LiH³⁺ at a bond length of 1.5: finding a lower bound with a short, complete proof

An electron moves around two fixed nuclei on the z axis: A, of charge 3, at z = −0.75, and B, of charge 1, at z = 0.75. Its distances are a from A and b from B. E is the ground-state energy. In atomic units, without the constant Coulomb energy between A and B,
  H = −∇²/2 + V, with V = −3/a − 1/b.
A large variational calculation gives a computed E, which guides the searches but is not used in the proofs. The task is to prove a lower bound without a basis set, and to find an upper bound.

The configurations are |a − b| ≤ 1.5 ≤ a + b. Let c = (a² + b² − 2.25)/(2ab), the cosine of the angle between the directions to A and B. The lowest state is unique and has no nodes, so it is a function of a and b. With Δ = ∇²,
  |∇a|² = 1, |∇b|² = 1, ∇a·∇b = c, Δa = 2/a, Δb = 2/b.

The local energy of φ = exp(−S) is
  W = Hφ/φ = V + ΔS/2 − |∇S|²/2.
For any state ψ of this form, integration by parts gives ⟨ψ|H − W|ψ⟩ = ∫|∇ψ − ψ∇φ/φ|²/2 ≥ 0, so E ≥ inf W (Barta's inequality). Here S must be finite inside the region. It may have cusps, but no kink across a surface, which would add a delta function to W. To be checked by hand, the proof must be short, so allow at most 25 terms in the numerator of W minus a constant, as one fraction in a and b. Limits are for ε → 0⁺. Proved bounds are rounded outwards, the window comes from the printed bounds, and its percentage is rounded up.

A beam search adds simple terms to S one at a time, within that limit, with constants sized from the variational calculation. At each step it keeps up to three forms of S, judged by their gap to the computed E and the length of the numerator, and in all it tries about 55. The steps below retrace the start of the winning form, and show in hindsight that all but the last fall short of the final bound. Each new term is compared with others that are picked afterwards, from those that do clearly worse, or from the best few of those that are too long for the search.

Start with S = αa + βb, for which
  W = (α − 3)/a + (β − 1)/b − α²/2 − β²/2 − αβc.
A search over simple configurations finds a few that bound inf W from above.
  At a = 1.5 + ε, b = ε (at B), εW tends to C₁ = β − 1, which must not be negative.
  At a = 0.2, b = 1.7 (on the axis, on the side of A), W is W₁ = −α²/2 − αβ − β²/2 + 5α + 10β/17 − 265/17.
So inf W ≤ W₁ + 75C₁/17 = −α²/2 − αβ − β²/2 + 5α + 5β − 20 = −15/2 − (α + β − 5)²/2. Whatever the coefficients, that is at most −7.5.

Some candidates for a term γf, with all the coefficients optimized (computed):
  f | terms in the numerator | best γ | inf W
  (a − b)²/(3 + (a − b)²) | 66 | −1.3 | −5.55
  ln(2.5 − a + b) | 15 | 1.3 | −5.23
  ln(2 + ab) | 20 | 1.4 | −5.83
  b/(1 + a) | 21 | −1.5 | −6.67
The winning form has f = ln(2.5 − a + b), for which Δf = −2/(a(2.5 − a + b)) + 2/(b(2.5 − a + b)) + 2(c − 1)/(2.5 − a + b)², so that S = αa + βb + γ ln(2.5 − a + b).
The winning form has one more term, ln(1 + a), which raises inf W to about −5.211 (computed). But no short proof is found beyond this step, so stop here.
This step's optimum has α ≈ 3.35, β ≈ −0.275 and γ ≈ 1.32. To leave room to round the coefficients, aim for E ≥ −5.24. No short proof of that is found, nor of E ≥ −5.25, so settle for E ≥ −5.28. The best bound proved along the way is E ≥ −5.25, with S = 101a/30 − 4b/15 + 4 ln(2.5 − a + b)/3, but its proof is not short enough to check by hand.

Round the coefficients to fractions one at a time, optimizing the rest again. Repeat with larger denominators, and keep the shortest proof found. With S = 101a/30 − 4b/15 + 4 ln(2.5 − a + b)/3,
  ∂S/∂a = 101/30 − 4/(3(2.5 − a + b)) = (425 − 202a + 202b)/(30(5 − 2a + 2b))
  ∂S/∂b = 4/(3(2.5 − a + b)) − 4/15 = 4(5 + 2a − 2b)/(15(5 − 2a + 2b))
  ΔS = 101/(15a) − 8/(15b) − 8/(3a(2.5 − a + b)) + 8/(3b(2.5 − a + b)) + 8(c − 1)/(3(2.5 − a + b)²)
Multiply W + 5.28 by D = 1800ab(5 − 2a + 2b)², which is positive, one part at a time:
  D(V + 5.28) = −45000a − 135000b + 36000a² + 309600ab − 108000b² − 7200a³ − 197280a²b + 226080ab² − 21600b³ + 38016a³b − 76032a²b² + 38016ab³
  DΔS/2 = −10800 + 12000a + 127500b + 4800a² − 121200ab + 116400b² − 1920a³ + 28080a²b − 50400ab² + 24240b³
  D|∇S|²/2 = ab(425 − 202a + 202b)² + 2(425 − 202a + 202b)(5 + 2a − 2b)(−9 + 4a² + 4b²) + 64ab(5 + 2a − 2b)²
    = −38250 + 2880a − 2880b + 24272a² + 167681ab + 24272b² − 1280a³ − 169140a²b + 169140ab² + 1280b³ − 3232a⁴ + 47524a³b − 88584a²b² + 47524ab³ − 3232b⁴
  N = D(W + 5.28) = 27450 − 35880a − 4620b + 16528a² + 20719ab − 15872b² − 7840a³ − 60a²b + 6540ab² + 1360b³ + 3232a⁴ − 9508a³b + 12552a²b² − 9508ab³ + 3232b⁴
Put a = 3/2 − 3v/2 + w and b = 3v/2 + w, with 0 ≤ v ≤ 1 and w ≥ 0. Then
  N = 720 − 15273v − 1350w + 204075v² − 8100vw + 3420w² − 376299v³ − 12150v²w + 20520vw² + 192537v⁴ + 30780v²w²
Rounding each coefficient down gives N ≥ 10Q, where
  Q = 72 − 1530v − 135w + 20400v² − 810vw + 342w² − 37700v³ − 1220v²w + 2050vw² + 19200v⁴ + 3070v²w²
    Its terms come closest to cancelling near v = 0.94, w = 0.2, so try simple squares, including some that are small there, and choose among them by linear programming:
    = 441(1 − 14v)²(1 − v)²/8 + 1371v²(6 − 7v)²/8 + 5(1 − 4w)²(27 + 198v + 208v²)/8 + 4v(1 − v)(38v + 45w) + 15v²(1 − v²)/8 + 72w² + 70vw² + 990v²w²
In the final forms, every term is a product of squares and of factors that are nonnegative in the allowed ranges, so W ≥ −5.28 everywhere, and E ≥ −5.28.

For an upper bound, try ψ = P exp(−S), with S = α(a + b) and P a polynomial. With the parameters optimized (computed), a constant polynomial gives −3.466. Add up to three more terms, one at a time, for as long as each closes at least 5% of the gap to the computed E and leaves the working short.
For the first of them, 13 candidates are tried. The best, and a few of those that do clearly worse, would give:
  a³: −3.556
  (a − b)⁴: −3.610
  b⁴: −5.118
  (a − b)³: −4.126
Keep b⁴.
The other 12 are tried for the next term, and are listed in the same way:
  a²: −5.121
  (a − b)³: −5.128
  (a + b)²: −5.121
  a³: −5.120
  b²: −5.118
Keep (a − b)³.
The other 11 are tried for the next term. The best, (a − b)⁴, would give −5.141, but no short working is found with it, so it is not kept.

Take S = 8(a + b)/3 and P = 3 + 6b⁴ − (a − b)³. By the variational principle E ≤ ⟨WP² + |∇P|²/2⟩/⟨P²⟩, where ⟨X⟩ is the mean of X with weight exp(−2S). Here
  W = V + ΔS/2 − |∇S|²/2 = −1/(3a) + 5/(3b) − 64(1 + c)/9
  P² = 9 − 6a³ + 18a²b − 18ab² + 6b³ + 36b⁴ + a⁶ − 6a⁵b + 15a⁴b² − 20a³b³ + 15a²b⁴ − 6ab⁵ + b⁶ − 12a³b⁴ + 36a²b⁵ − 36ab⁶ + 12b⁷ + 36b⁸
  |∇P|²/2 = 9a⁴(1 − c) + 36a³b(c − 1) + 54a²b²(1 − c) + 36ab³(c − 1) + 9b⁴(1 − c) + 72a²b³(1 − c) + 144ab⁴(c − 1) + 72b⁵(1 − c) + 288b⁶
Put a = 0.75(λ + μ) and b = 0.75(λ − μ). The volume element is proportional to λ² − μ², with μ from −1 to 1 and λ from 1 to ∞. Every integrand is then a polynomial times exp(−kλ), and the integrals Aₙ of λⁿ exp(−kλ) obey Aₙ = A₀ + nAₙ₋₁/k.
With the exact means, ⟨P²⟩ ≈ 278.05 and ⟨WP² + |∇P|²/2⟩ ≈ −1425.3, which proves E ≤ −5.126.

Together, −5.28 ≤ E ≤ −5.126, a window of 0.154. The continuum starts at 0, so the state is bound, and the window is at most 3.1% of its binding energy.